Checking a proposed bound for an Ising model with transverse fields on some sites on a graph of six sites and eleven bonds

Each site has a spin ½ with Pauli matrices X, Y, Z, and a string is a product of these. A bound on the lowest eigenvalue E₀ is claimed by adding the numbered lines. Is the proof sound, and is the claim true?
  (a) H = Z₁Z₂ + Z₁Z₃ + Z₁Z₄ + Z₁Z₅ + Z₂Z₄ + Z₂Z₆ + Z₃Z₄ + Z₃Z₅ + Z₃Z₆ + Z₄Z₅ + Z₅Z₆ − 2X₂ − X₆
    (1) Z₁Z₂ + Z₁Z₄ + Z₂Z₄ ≥ −1, as the strings commute, and their product keeps the three terms from all being negative
    (2) Z₁Z₃ + Z₁Z₅ + Z₃Z₅ ≥ −1, as one term is frustrated
    (3) −2X₂ + Z₂Z₆ ≥ −√5, as these anticommute
    (4) Z₃Z₄ ≥ −1
    (5) Z₄Z₅ ≥ −1
    (6) −X₆ + Z₃Z₆ ≥ −√2, as these anticommute
    (7) Z₅Z₆ ≥ −1
    Claim: E₀ ≥ −5 − √2 − √5
  (b) H = −4Z₁Z₂ − 3Z₁Z₃ − 4Z₁Z₄ − 4Z₁Z₅ − 4Z₂Z₄ − 4Z₂Z₆ − 3Z₃Z₄ − 4Z₃Z₅ − 4Z₃Z₆ − 3Z₄Z₅ − 4Z₅Z₆ − 3X₃ − 2X₆
    (1) −4Z₁Z₄ − 4Z₁Z₅ − 3Z₄Z₅ ≥ −5, as one term is frustrated
    (2) −4Z₁Z₂ ≥ −4
    (3) −3X₃ − 4Z₃Z₅ ≥ −5, as these anticommute
    (4) −3Z₁Z₃ ≥ −3
    (5) −4Z₂Z₄ ≥ −4
    (6) −3Z₃Z₄ ≥ −3
    (7) −2X₆ − 4Z₂Z₆ ≥ −2√5, as these anticommute
    (8) −4Z₃Z₆ ≥ −4
    (9) −4Z₅Z₆ ≥ −4
    Claim: E₀ ≥ −32 − 2√5
  (c) H = −2Z₁Z₂ − 3Z₁Z₃ − Z₁Z₄ − 3Z₁Z₅ − 2Z₂Z₄ − 2Z₂Z₆ − 3Z₃Z₄ − Z₃Z₅ − 2Z₃Z₆ − 3Z₄Z₅ − 2Z₅Z₆ − 4X₁ − 4X₃
    (1) −4X₁ − 3Z₁Z₃ ≥ −5, as these anticommute
    (2) −2Z₁Z₂ ≥ −2
    (3) −4X₃ − 3Z₃Z₄ ≥ −5, as these anticommute
    (4) −Z₁Z₄ ≥ −1
    (5) −2Z₂Z₄ ≥ −2
    (6) −3Z₁Z₅ ≥ −3
    (7) −Z₃Z₅ ≥ −1
    (8) −2Z₂Z₆ ≥ −2
    (9) −2Z₃Z₆ ≥ −2
    (10) −2Z₅Z₆ ≥ −2
    Claim: E₀ ≥ −25

Proved bounds are rounded outwards (lower ones down, upper ones up). Percentages come from the rounded numbers as printed.

(a) Line by line:
(1) (Z₁Z₂)(Z₁Z₄) = Z₂Z₄, so when the first two terms are negative the third is positive. The cheapest term to give up leaves −1.
(2) (Z₁Z₃)(Z₁Z₅) = Z₃Z₅, so when the first two terms are negative the third is positive. The cheapest term to give up leaves −1.
(3) (−2X₂ + Z₂Z₆)² = 5, so the minimum is −√5.
(4) (Z₃Z₄)² = 1, so the minimum is −1.
(5) (Z₄Z₅)² = 1, so the minimum is −1.
(6) (−X₆ + Z₃Z₆)² = 2, so the minimum is −√2.
(7) (Z₅Z₆)² = 1, so the minimum is −1.
The left sides add up to H. So the proof is sound, and E₀ ≥ −5 − √2 − √5 ≥ −8.6503.

For an upper bound, take these blocks side by side (unnormalized, with Z = 1 on ↑):
  5|↑↓↑⟩ + |↑↓↓⟩ on sites 1, 3 and 6, with ⟨Z₁⟩ = 1, ⟨Z₃⟩ = ⟨Z₁Z₃⟩ = −1, ⟨X₆⟩ = 5/13, ⟨Z₆⟩ = 12/13, ⟨Z₃Z₆⟩ = −12/13
  |↑↑↓⟩ + 3|↓↑↓⟩ on sites 2, 4 and 5, with ⟨X₂⟩ = 3/5, ⟨Z₂⟩ = ⟨Z₂Z₄⟩ = −4/5, ⟨Z₄⟩ = 1, ⟨Z₅⟩ = ⟨Z₄Z₅⟩ = −1
A term's mean is the product of its parts' means in the blocks. This gives ⟨H⟩ = −4/5 − 1 + 1 − 1 − 4/5 + (−4/5)·(12/13) − 1 + (−1)·(−1) − 12/13 − 1 + (−1)·(12/13) − 2·(3/5) − 5/13 = −101/13 ≤ −7.7692.

Hence −8.6503 ≤ E₀ ≤ −7.7692, a gap of 11% of the trial energy's depth below the spectrum's mean (at 0). Numerically (uncertified) E₀ ≈ −7.7807, so the lower bound has 99% of the slack.

(b) Line by line:
(1) (−Z₁Z₄)(−Z₁Z₅) = Z₄Z₅, so when the first two terms are negative the third is negative too. The least value is −11, not −5.
(2) (−4Z₁Z₂)² = 16, so the minimum is −4.
(3) (−3X₃ − 4Z₃Z₅)² = 25, so the minimum is −5.
(4) (−3Z₁Z₃)² = 9, so the minimum is −3.
(5) (−4Z₂Z₄)² = 16, so the minimum is −4.
(6) (−3Z₃Z₄)² = 9, so the minimum is −3.
(7) (−2X₆ − 4Z₂Z₆)² = 20, so the minimum is −2√5.
(8) (−4Z₃Z₆)² = 16, so the minimum is −4.
(9) (−4Z₅Z₆)² = 16, so the minimum is −4.
The left sides add up to H. With line (1) corrected, the argument proves only E₀ ≥ −11 − 4 − 5 − 3 − 4 − 3 − 2√5 − 4 − 4 = −38 − 2√5 ≥ −42.4722, against the claimed −32 − 2√5 ≈ −36.4721.

For an upper bound, take these blocks side by side:
  |↓↓↓⟩ on sites 1, 2 and 4, with ⟨Z₁⟩ = ⟨Z₂⟩ = ⟨Z₄⟩ = −1, ⟨Z₁Z₂⟩ = ⟨Z₁Z₄⟩ = ⟨Z₂Z₄⟩ = 1
  |↑↓↓⟩ + |↓↓↑⟩ + 7|↓↓↓⟩ on sites 3, 5 and 6, with ⟨X₃⟩ = ⟨X₆⟩ = 14/51, ⟨Z₃⟩ = ⟨Z₆⟩ = −49/51, ⟨Z₅⟩ = −1, ⟨Z₃Z₅⟩ = ⟨Z₅Z₆⟩ = 49/51, ⟨Z₃Z₆⟩ = 47/51
This gives ⟨H⟩ = −4 − 3·(−1)·(−49/51) − 4 − 4·(−1)·(−1) − 4 − 4·(−1)·(−49/51) − 3·(−49/51)·(−1) − 4·(49/51) − 4·(47/51) − 3·(−1)·(−1) − 4·(49/51) − 3·(14/51) − 2·(14/51) = −703/17 ≤ −41.3529. That is below the claimed bound, so the claim is false.

Hence −42.4722 ≤ E₀ ≤ −41.3529, a gap of 2.7% of the trial energy's depth below the spectrum's mean (at 0). Numerically E₀ ≈ −41.4851, so the lower bound has 88% of the slack.

(c) Line by line:
(1) (−4X₁ − 3Z₁Z₃)² = 25, so the minimum is −5.
(2) (−2Z₁Z₂)² = 4, so the minimum is −2.
(3) (−4X₃ − 3Z₃Z₄)² = 25, so the minimum is −5.
(4) (−Z₁Z₄)² = 1, so the minimum is −1.
(5) (−2Z₂Z₄)² = 4, so the minimum is −2.
(6) (−3Z₁Z₅)² = 9, so the minimum is −3.
(7) (−Z₃Z₅)² = 1, so the minimum is −1.
(8) (−2Z₂Z₆)² = 4, so the minimum is −2.
(9) (−2Z₃Z₆)² = 4, so the minimum is −2.
(10) (−2Z₅Z₆)² = 4, so the minimum is −2.
The left sides add up to H − (−3Z₄Z₅), not to H. With the missing term bounded by its size, the argument proves only E₀ ≥ −5 − 2 − 5 − 1 − 2 − 3 − 1 − 2 − 2 − 2 − 3 = −28, against the claimed −25.

For an upper bound, take these blocks side by side:
  |↑↓↓⟩ + 4|↓↓↓⟩ on sites 1, 2 and 5, with ⟨X₁⟩ = 8/17, ⟨Z₁⟩ = −15/17, ⟨Z₂⟩ = ⟨Z₅⟩ = −1, ⟨Z₁Z₂⟩ = ⟨Z₁Z₅⟩ = 15/17
  |↑↓↓⟩ + 4|↓↓↓⟩ on sites 3, 4 and 6, with ⟨X₃⟩ = 8/17, ⟨Z₃⟩ = −15/17, ⟨Z₄⟩ = ⟨Z₆⟩ = −1, ⟨Z₃Z₄⟩ = ⟨Z₃Z₆⟩ = 15/17
This gives ⟨H⟩ = −2·(15/17) − 3·(−15/17)·(−15/17) − (−15/17)·(−1) − 3·(15/17) − 2·(−1)·(−1) − 2·(−1)·(−1) − 3·(15/17) − (−15/17)·(−1) − 2·(15/17) − 3·(−1)·(−1) − 2·(−1)·(−1) − 4·(8/17) − 4·(8/17) = −7424/289 ≤ −25.6885. That is below the claimed bound, so the claim is false.

Hence −28 ≤ E₀ ≤ −25.6885, a gap of 9.0% of the trial energy's depth below the spectrum's mean (at 0). Numerically E₀ ≈ −25.7309, so the lower bound has 98% of the slack.